The band edge of a layered potential

(a) A particle on the line has H = −d²/dx² + V (ħ²/2m = 1). V is periodic, and each period has layers of widths w = (1/2, 1/2, 1/2, 1, 1/2) and heights h = (0, 2, 3, 2, 1). Enclose the bottom E₀ of the spectrum.
(b) As in (a), with h = (0, 2, 3, 6, 1).
(c) As in (a), with h = (0, 2, 3, 16, 1).

Bounds are rounded outwards (lower ones down, upper ones up), the free gap is rounded down, and the rank-one test's sum is rounded up. Percentages come from the rounded numbers as printed.

(a) The bottom belongs to a periodic function, and H ≥ V + W′ − W² for any W. The mean of V is μ = (1 + 3/2 + 2 + 1/2)/3 = 5/3, an upper bound. With W′ = μ − V, W passes the interfaces at 0, 5/6, 2/3, 0, −1/3, 0 plus a constant, so centring it gives E₀ ≥ 5/3 − (7/12)² = 191/144 > 1.3263.

On one period −d²/dx² ≥ Δ(1 − |1⟩⟨1|), with Δ ≤ 4π²/(Σw)², the free gap, and |1⟩ the normalized constant. By Cauchy–Schwarz, H ≥ E if E < Δ and Σw/(h + Δ − E) ≤ Σw/Δ. Here 4π²/9 > 13/3 = Δ, and E = 43/30 passes the rank-one test: 5/29 + 5/49 + 5/59 + 10/49 + 5/39 ≤ 0.69149 ≤ 9/13. So E₀ ≥ 43/30 > 1.4333.

For an upper bound let g be periodic with mean zero and g″ = V − μ, so that ∫Vg = −∫g′². At depth t in each layer, the first-order correction is
  g = 19/72 + t/6 − 5t²/6: ∫g′² = 13/216, ∫g² = 11/384
  g = 5/36 − 2t/3 + t²/6: ∫g′² = 37/216, ∫g² = 7/1920
  g = −11/72 − t/2 + 2t²/3: ∫g′² = 7/216, ∫g² = 433/17280
  g = −17/72 + t/6 + t²/6: ∫g′² = 13/108, ∫g² = 163/8640
  g = 7/72 + t/2 − t²/3: ∫g′² = 13/216, ∫g² = 347/17280
In all ∫g′² = 4/9, ∫g² = 13/135 and ∫(V − μ)g² = −131/6480. So 1 + g gives E₀ ≤ 5/3 + (−4/9 − 131/6480)/(3 + 13/135) = 10143/6688 < 1.5166.

So 1.4333 ≤ E₀ ≤ 1.5166, a gap of 55% of the depth below V's mean (0.151). Numerically (uncertified) E₀ ≈ 1.51527. On the same scale the lower bounds 1.3263 and 1.4333 miss it by 125% and 54%, and the upper bounds 1.6667 and 1.5166 by 100% and 0.88%.

(b) The mean of V is μ = (1 + 3/2 + 6 + 1/2)/3 = 3, an upper bound. With W′ = μ − V, W passes the interfaces at 0, 3/2, 2, 2, −1, 0 plus a constant, so centring it gives E₀ ≥ 3 − (3/2)² = 3/4 = 0.75.

Here 4π²/9 > 13/3 = Δ, and E = 49/25 passes the rank-one test: 75/356 + 75/656 + 75/806 + 75/628 + 75/506 ≤ 0.6858 ≤ 9/13. So E₀ ≥ 49/25 = 1.96.

At depth t in each layer, the first-order correction is
  g = 13/24 + 5t/6 − 3t²/2: ∫g′² = 7/72, ∫g² = 3383/17280
  g = 7/12 − 2t/3 − t²/2: ∫g′² = 31/72, ∫g² = 1367/17280
  g = 1/8 − 7t/6: ∫g′² = 49/72, ∫g² = 97/3456
  g = −11/24 − 7t/6 + 3t²/2: ∫g′² = 31/36, ∫g² = 2723/8640
  g = −1/8 + 11t/6 − t²: ∫g′² = 67/72, ∫g² = 863/17280
In all ∫g′² = 3, ∫g² = 481/720 and ∫(V − μ)g² = 43/240. So 1 + (3/4)g gives E₀ ≤ 3 + (−45/16 + 129/1280)/(3 + 481/1280) = 9492/4321 < 2.197.

So 1.960 ≤ E₀ ≤ 2.197, a gap of 29% of the depth below V's mean (0.829). Numerically (uncertified) E₀ ≈ 2.1708. On the same scale the lower bounds 0.750 and 1.960 miss it by 171% and 25%, and the upper bounds 3.000 and 2.197 by 100% and 3.2%.

(c) The mean of V is μ = (1 + 3/2 + 16 + 1/2)/3 = 19/3, an upper bound. With W′ = μ − V, W passes the interfaces at 0, 19/6, 16/3, 7, −8/3, 0 plus a constant, so centring it gives E₀ ≥ 19/3 − (29/6)² = −613/36 > −17.03, no better than min V.

Here 4π²/9 > 13/3 = Δ, and E = 9/4 passes the rank-one test: 6/25 + 6/49 + 6/61 + 12/217 + 6/37 ≤ 0.679 ≤ 9/13. So E₀ ≥ 9/4 = 2.25.

At depth t in each layer, the first-order correction is
  g = 89/72 + 5t/2 − 19t²/6: ∫g′² = 181/216, ∫g² = 22223/17280
  g = 61/36 − 2t/3 − 13t²/6: ∫g′² = 373/216, ∫g² = 16247/17280
  g = 59/72 − 17t/6 − 5t²/3: ∫g′² = 1477/216, ∫g² = 487/3456
  g = −73/72 − 9t/2 + 29t²/6: ∫g′² = 853/108, ∫g² = 24803/8640
  g = −49/72 + 31t/6 − 8t²/3: ∫g′² = 1651/216, ∫g² = 3973/17280
In all ∫g′² = 449/18, ∫g² = 23621/4320 and ∫(V − μ)g² = 89651/6480. So 1 + (1/2)g gives E₀ ≤ 19/3 + (−449/24 + 89651/25920)/(3 + 23621/17280) < 2.85.

So 2.25 ≤ E₀ ≤ 2.85, a gap of 16% of the depth below V's mean (3.67). Numerically (uncertified) E₀ ≈ 2.661. On the same scale the lower bounds −17.03 and 2.25 miss it by 537% and 11%, and the upper bounds 6.34 and 2.85 by 100% and 5.1%.